Weighted Anderson clusters for a spin-1 Heisenberg strip with two sites, one square and four pentagons per cell

Each cell n ∈ ℤ has spins aₙ and bₙ of length 1 (ħ = 1), and

H = Σₙ [aₙ·aₙ₊₁ + aₙ·bₙ₊₁ + bₙ·aₙ₊₂ + bₙ·bₙ₊₂].

Bound the ground-state energy per cell, e, by sharing each coupling among its copies in a finite cluster, equally and then optimally.

Gaps come from the printed, rounded bounds.

If the translates of K add up to H, then e is at least K's lowest level. All bounds are verified and rounded outwards. On the consecutive sites b₁, a₂, b₂, a₃, b₃ (written b₁…b₃), equal shares give

K = a₂·a₃ + a₂·b₃ + b₁·a₃ + b₁·b₃.

The lowest sectors of K begin at −5 for total spin 0 (6 multiplets), −6 for 1 (15), −5 for 2 (15) and −3 for 3 (10). So e ≥ −6.

On a₁…b₃, equal shares give

K = (1/2) (a₁·a₂ + a₂·a₃ + a₁·b₂ + a₂·b₃) + b₁·a₃ + b₁·b₃.

The lowest sectors of K begin at −5.7804 for total spin 0 (15 multiplets), −5.471 for 1 (36), −4.720 for 2 (40) and −3.477 for 3 (29). So e ≥ −5.781.

The lowest multiplet has ⟨a₁·a₂⟩ = −1.03 and ⟨a₂·a₃⟩ = −1.37; ⟨a₁·b₂⟩ = −1.80 and ⟨a₂·b₃⟩ = −1.37. To first order, moving part of a positive coupling to a copy with a higher mean raises the level. Optimizing and rounding gives

K = 0.5 a₁·a₂ + 0.5 a₂·a₃ + a₂·b₃ + b₁·a₃ + b₁·b₃.

The lowest sectors of K begin at −5.611 for total spin 0, −5.611 for 1, −5.611 for 2 and −4.441 for 3. So e ≥ −5.611. These shares leave b₂ out altogether. This cluster's −5.610 in the table below uses the shares before rounding.

Matrix-product states of bond dimension χ give e ≤ −3.214 (χ = 2), −3.560 (χ = 4), −3.682 (χ = 8), −3.727 (χ = 16), −3.758 (χ = 32) and −3.773 (χ = 48). For 6 of the 9 clusters tried, picked by their results, the table has the lower bound with equal shares, that level's total spin, and the bound with optimized shares. A gap is the distance to −3.773 as a fraction of |e| ≈ 3.773.

cluster | spins | states | equal shares | total spin | gap | optimized | gap | time
b₁…b₃ | 5 | 243 | −6 | 1 | 59% | −6 | 59% | 0.02 s
a₁…b₃ | 6 | 729 | −5.781 | 0 | 53% | −5.610 | 49% | 0.09 s
b₁…b₄ | 7 | 2187 | −5.345 | 1 | 42% | −5.235 | 39% | 0.2 s
a₁…b₄ | 8 | 6561 | −4.899 | 1 | 30% | −4.746 | 26% | 0.4 s
a₁…a₅ | 9 | 19683 | −4.673 | 0 | 24% | −4.597 | 22% | 1 s
b₁…b₅ | 9 | 19683 | −4.522 | 2 | 20% | −4.339 | 15% | 2 s

So −4.339 ≤ e ≤ −3.773. The lower bound comes from the row b₁…b₅, by a separate certificate that is not printed. On b₁…b₄ optimizing gains 0.110. With the rest kept equal, reweighting aₙ·aₙ₊₁ alone recovers under 0.1% of the unrounded gain; aₙ·bₙ₊₁ alone, 27%; bₙ·aₙ₊₂ alone, 27%; bₙ·bₙ₊₂ alone, under 0.1% (separate gains need not add up).

On b₁…b₅, the rounded shares below, listed from left to right, prove e ≥ −4.344. This cluster's −4.339 in the table above uses the shares before rounding. At the optimum, some state of the lowest level gives all copies of a term one mean. The means are uncertified.

term | copies' means at equal shares | new shares | common mean at the optimum | trial state
aₙ·aₙ₊₁ | −1.10, −0.64, −1.10 | 0.23, 0.54, 0.23 | −0.908 | −0.595
aₙ·bₙ₊₁ | −1.13, −1.26, −1.10 | 0.44, 0.18, 0.38 | −1.167 | −1.188
bₙ·aₙ₊₂ | −1.10, −1.26, −1.13 | 0.38, 0.18, 0.44 | −1.167 | −1.188
bₙ·bₙ₊₂ | −1.13, −1.45, −1.13 | 0.5, 0, 0.5 | −1.096 | −0.802

With coupling J on bₙ·bₙ₊₂, the cluster a₁…b₃ has these rounded best shares. The upper bounds use χ ≤ 16.

J | equal-share bound | shares of aₙ·aₙ₊₁ | aₙ·bₙ₊₁ | e ≥ | e ≤
0.25 | −4.777 | 0.4, 0.6 | 0, 1 | −4.696 | −3.292
0.5 | −5.078 | 0.5, 0.5 | 0, 1 | −4.969 | −3.419
1.5 | −6.561 | 0.5, 0.5 | 0, 1 | −6.340 | −4.118
2 | −7.389 | 0.5, 0.5 | 0, 1 | −7.122 | −4.569